Ten pairs in 20 random-matrix levels, with constant pairing

A grain has 20 twofold levels at ε₁, …, ε₂₀ = 0, 0.7, 2.8, 3.9, 4.6, 6.1, 6.3, 7, 9.6, 10.5, 11.6, 11.9, 12.9, 13.9, 14.2, 15.3, 16.4, 17, 17.9, 19. With b_i† creating a pair in level i and n_i = b_i†b_i = 0 or 1, H = Σ 2ε_i n_i − Σ G_ij b_i†b_j, where G_ij = 0.8 for all i and j. Bound the lowest energy E of 20 electrons that are all paired (184,756 states).

Bounds are rounded outwards (lower ones down, upper ones up). Gaps come from the printed numbers.

The best single filling of ten levels gives E ≤ 103 − 8 = 95. Second-order perturbation theory lowers that by 0.8²/2.2 + 0.8²/2.8 + 0.8²/4 + 0.8²/4.6 + … (100 terms) ≈ 4.420, to 90.580, which the bounds below show to be over E. ⟨H⟩ is linear in the positive matrix P_ij = ⟨b_i†b_j⟩ of trace 10, and a single pair's energies are ≥ −4.08, 0.72, 3.92, 6.75, …, so E ≥ 10·(−4.08) = −40.80. Yang's cap of 10·11/20 = 11/2 on P's eigenvalues gives E ≥ (11/2)·(−4.08) + (9/2)·0.72 ≥ −19.20.

Projected BCS gives E ≤ 75.203 and diagonalization gives E ≤ 75.081, a gain of 19.919 on the single filling, and gaps are shares of that. Minimizing ⟨H⟩ under more and more conditions that every state obeys (⪰ 0 marks a Gram matrix) gives lower bounds:
(1) P ⪰ 0, ⟨n_i⟩ ≤ 1 and Σ⟨n_i⟩ = 10 (210 moments, 5 s): E ≥ −16.367, gap 459%. This optimum has |P(1,2)| = 1.00, above √((1 − ⟨n₁⟩)(1 − ⟨n₂⟩)) = √((1 − 1.00)(1 − 1.00)), which (2) forbids.
(2) Holes, ⟨b_i b_j†⟩ ⪰ 0 (210 moments, 80 ms): E ≥ 40.432, gap 174%.
(3) Positive density matrices for all 190 sets of two levels (400 moments, 0.5 s): E ≥ 40.432, no gain to these digits.
(4) ⟨n_i n_j⟩ ⪰ 0 and Σ_j ⟨n_i n_j⟩ = 10⟨n_i⟩ (400 moments, 0.5 s): E ≥ 74.465, gap 3.1%.
(5) The 40 matrices ⟨m b_i†b_j + (1 − m) b_j b_i†⟩ ⪰ 0, with m = n_k or 1 − n_k and i, j ≠ k (400 moments, 0.8 s): E ≥ 74.465, no gain to these digits.
At (5), dropping (2) gives 74.278, (3) gives 43.133 and (4) gives 61.541.

Some of the moments at some of these optima (uncertified), beside the trial states':
optimum | (1) | (2) | (4) | projected BCS | diagonalization
⟨n₁⟩ | 1.00 | 0.70 | 0.93 | 0.93 | 0.93
⟨n₇⟩ | 1.00 | 0.50 | 0.79 | 0.79 | 0.79
⟨n₈⟩ | 0.79 | 0.50 | 0.76 | 0.75 | 0.75
⟨n₉⟩ | 0.38 | 0.50 | 0.58 | 0.57 | 0.57
⟨n₁₀⟩ | 0.31 | 0.50 | 0.50 | 0.49 | 0.49
⟨n₁₁⟩ | 0.25 | 0.50 | 0.39 | 0.39 | 0.39
⟨n₁₂⟩ | 0.23 | 0.50 | 0.36 | 0.37 | 0.37
⟨n₁₃⟩ | 0.19 | 0.50 | 0.29 | 0.30 | 0.29
⟨n₁₄⟩ | 0.16 | 0.50 | 0.23 | 0.24 | 0.23
⟨n₂₀⟩ | 0.08 | 0.30 | 0.09 | 0.09 | 0.09
P(10,1) | 0.55 | 0.39 | 0.13 | 0.14 | 0.14
P(10,9) | 0.34 | 0.50 | 0.28 | 0.27 | 0.27
P(10,11) | 0.27 | 0.50 | 0.31 | 0.27 | 0.27
P(10,12) | 0.27 | 0.50 | 0.29 | 0.26 | 0.26
P(10,20) | 0.16 | 0.39 | 0.14 | 0.16 | 0.15
P's top eigenvalue | 10.00 | 9.32 | 3.67 | 3.67 | 3.65

In all, E is 74.465 to 75.081, with the lower bound from step (4), whose own certificate isn't printed. Other sectors are bounded by separate runs of step (5) and of the trial states. A single electron added to level 11 blocks it and brings ε = 11.6, for an energy of 90.985 to 91.593, while 10 pairs have 74.465 to 75.081 and 11 have 95.574 to 96.135. The first minus the mean of the other two, an odd–even difference, is 5.377 to 6.574, so an unpaired electron in this level costs energy.